Spin conditions in density-matrix bounds: nitrosamine (H₂NNO) with N1–N2 at 2.6 Å, (6e, 6o)

The model geometry is planar Cs, with these bond lengths in Å: N1–N2 1.32; N2–O 1.20; N1–H1 1.02; N1–H2 1.01. Angles: O–N2–N1 115°, H1–N1–N2 120°, H2–N1–N2 118°. Dihedral: H1–N1–N2–O 0°. From there N1–N2 is set to 2.6 Å, the pieces moving rigidly. H is the Coulomb Hamiltonian of 6 electrons in the 6 natural orbitals of a CASSCF/cc-pVDZ solution, averaged equally over ³A′ and ¹A′, with 9 inner orbitals (8 a′, 1 a″) kept full. This finite model is defined by its integrals in double precision, and its lower bounds say nothing about the continuum.

Orbitals (Cs labels; main atomic weights):
1 (a′): σ(N2–O); O 2p 55%, N2 2p 41%
2 (a″): π(N2–O); O 2p 61%, N2 2p 39%
3 (a′): σ(N1–N2); N1 2p 43%, N2 2p 38%
4 (a′): σ*(N1–N2); N2 2p 42%, N1 2p 39%
5 (a″): π*(N2–O); N2 2p 60%, O 2p 38%
6 (a′): σ*(N2–O); N2 2p 39%, O 2p 29%

The determinant Φ with occupations |221100⟩ and unpaired spins up lies at −184.7330 hartree. E is H's lowest triplet eigenvalue, in millihartree (mEh) from there, and −E will be called the correlation energy. How much does each way of imposing the spin tighten the lower bound, and can the bounds order the triplet and the singlet of this H?

Energy bounds are rounded outwards (lower ones down, upper ones up). The gaps and percentages that follow come from the printed numbers.

⟨H⟩ is linear in the one- and two-electron density matrices (the moments), so its minimum under conditions that every state obeys is a lower bound, here certified in interval arithmetic. The minimizing moments are called the optimum. With annihilators a, occupations n = a†a and their total N, ⟨B†B⟩ ≥ 0 for any linear combination B of monomials aa (D), a†a† (Q) or a†a (G). For aaa (T1) or a†aa (T2), the three-electron terms cancel in ⟨B†B + BB†⟩ ≥ 0. T2′ is ⟨B†B + CC†⟩ ≥ 0, where C is of type a†aa and B adds single annihilators to it.

Full CI (93 ³A′ functions) gives a state Ψ with the leading weights |221100⟩ 0.942, |201120⟩ 0.034, |111111⟩ 0.014, |021102⟩ 0.0054, |211110⟩ 0.0017, |001122⟩ 0.00072 and occupations 1.973, 1.913, 1.000, 1.000, 0.087, 0.027. Ψ proves E ≤ −96.074 and is numerically exact, so a lower bound's gap to that is its own slack. The lowest singlet (¹A′, led by |222000⟩ 0.652, |220200⟩ 0.291) is at most −110.115, the lowest quintet (⁵A′, led by |211110⟩ 0.988, |011112⟩ 0.0076) is at most 152.5 and the lowest septet (⁷A′, led by |111111⟩ 1.00) is at most 1075.7.

With only ⟨X(N − 6)⟩ = 0, for X = 1 or a†a, every spin is admitted, so the singlet caps the bound at −110.115. ⟨X(S_z − 1)⟩ = 0 admits every S ≥ 1. ⟨S²⟩ = 2 on spin-averaged moments admits mixtures, such as 2/3 singlet and 1/3 quintet (2/3×0 + 1/3×6 = 2). Those trial states give 2/3×(−110.115) + 1/3×152.5 ≈ −22.6, which is above E, so this mixture does no harm. One can also fix ⟨S²⟩ together with any S_z of the triplet. In the top component, S_z = 1, which is Ψ's and has 4 ↑ and 2 ↓ electrons, ⟨S₋S₊⟩ = 2 − 1×2 = 0, so ⟨XS₊⟩ = 0 as well.

Lower bounds on E, with gaps over the correlation energy:
imposed | moments | DQG | DQG+T1 | DQG+T1+T2′ | seconds | ⟨S²⟩ at DQG
no spin | 204 | −116.5 (21%) | −112.65 (17%) | −110.49 (15%) | 0.04/0.08/0.4 | 0.03
S², averaged | 204 | −103.92 (8.2%) | −97.925 (1.9%) | −96.508 (0.45%) | 0.04/0.08/0.4 | 2.00
S_z = 1 alone | 500 | −99.03 (3.1%) | −97.431 (1.4%) | −96.228 (0.16%) | 0.2/0.3/1.9 | 2.00
S², S_z = 0 | 500 | −103.89 (8.1%) | −97.809 (1.8%) | −96.484 (0.43%) | 0.1/0.3/1.9 | 2.00
S², S_z = 1, S₊ | 500 | −98.99 (3.0%) | −97.429 (1.4%) | −96.223 (0.16%) | 0.2/0.3/1.9 | 2.00

The top component closes 63% of the averaged DQG gap.

Even in the top component, the DQG optimum violates T1, for example on orbitals 1 [σ(N2–O)], 2 [π(N2–O)], 5 [π*(N2–O)] and 6 [σ*(N2–O)]. Take B₁ = a₅↑a₂↓a₁↓ and B₂ = a₆↓a₁↓a₁↑ (braces are anticommutators).
rounded mean of | Ψ | DQG
{B₁†, B₁} = n₁↓n₂↓n₅↑ + (1−n₁↓)(1−n₂↓)(1−n₅↑) = 1 − n₁↓ − n₂↓ − n₅↑ + n₁↓n₂↓ + n₁↓n₅↑ + n₂↓n₅↑ | 0.0047 | 0.0044
{B₂†, B₂} = n₁↑n₁↓n₆↓ + (1−n₁↑)(1−n₁↓)(1−n₆↓) | 0.0004 | −0.0003
{B₁†, B₂} = −[n₁↓ + (1−n₁↓)]a†₂↓a†₅↑a₆↓a₁↑ = −a†₂↓a†₅↑a₆↓a₁↑ | 0.0012 | 0.0019
The last column's −0.0003 for B₂ is already impossible, and the cross term makes it worse. For B = B₁ − 2B₂, ⟨B†B + BB†⟩ = 0.0044 − 4×0.0003 − 4×0.0019 = −0.0044, against 0.0015 in Ψ. Alone, this 2×2 block gives E ≥ −98.93, closing 2.1% of the gap.

There too, the DQG optimum violates T2, for example on orbitals 1 [σ(N2–O)], 2 [π(N2–O)], 5 [π*(N2–O)] and 6 [σ*(N2–O)]. Take B₁ = a†₅↓a₆↑a₂↑ and B₂ = a†₆↓a₆↑a₁↑.
rounded mean of | Ψ | DQG
{B₁†, B₁} = n₂↑(1−n₅↓)n₆↑ + (1−n₂↑)n₅↓(1−n₆↑) = n₅↓ − n₂↑n₅↓ + n₂↑n₆↑ − n₅↓n₆↑ | 0.0399 | 0.0447
{B₂†, B₂} = n₁↑n₆↑(1−n₆↓) + (1−n₁↑)(1−n₆↑)n₆↓ | 0.0011 | 0.0000
{B₁†, B₂} = −[n₆↑ + (1−n₆↑)]a†₂↑a†₆↓a₅↓a₁↑ = −a†₂↑a†₆↓a₅↓a₁↑ | −0.0054 | −0.0057
In the last column B₂ has a mean square of about zero, which by Cauchy–Schwarz leaves no room for such a cross term. For B = B₁ + 5B₂, ⟨B†B + BB†⟩ = 0.0447 + 25×0.0000 − 10×0.0057 = −0.0123, against 0.0134 in Ψ. Alone, this 2×2 block gives E ≥ −98.94, closing 1.7% of the gap.

With averaged moments, the DQG optimum violates T1, for example on orbitals 2 [π(N2–O)], 3 [σ(N1–N2)] and 5 [π*(N2–O)]. For B = a₅↑a₃↓a₂↑, {B†, B} = n₂↑n₃↓n₅↑ + (1−n₂↑)(1−n₃↓)(1−n₅↑) = 1 − n₂↑ − n₃↓ − n₅↑ + n₂↑n₃↓ + n₂↑n₅↑ + n₃↓n₅↑ has the mean 0.002 in the averaged Ψ, but −0.011 in that optimum.

The singlet is bounded with averaged moments and ⟨S²⟩ = 0. With the top component's bounds and the two trial energies, that encloses its height above the triplet.
conditions | singlet ≥ | at least | at most
DQG | −116.17 | −116.17 − (−96.074) = −20.096 | −110.115 − (−98.99) = −11.125
DQG+T1 | −112.46 | −112.46 − (−96.074) = −16.386 | −110.115 − (−97.429) = −12.686
DQG+T1+T2′ | −110.461 | −110.461 − (−96.074) = −14.387 | −110.115 − (−96.223) = −13.892
DQG proves that the singlet is the lower of the two in these orbitals, and the last rung pins the splitting to a width of 0.495, or 3.5% of the trial energies' difference.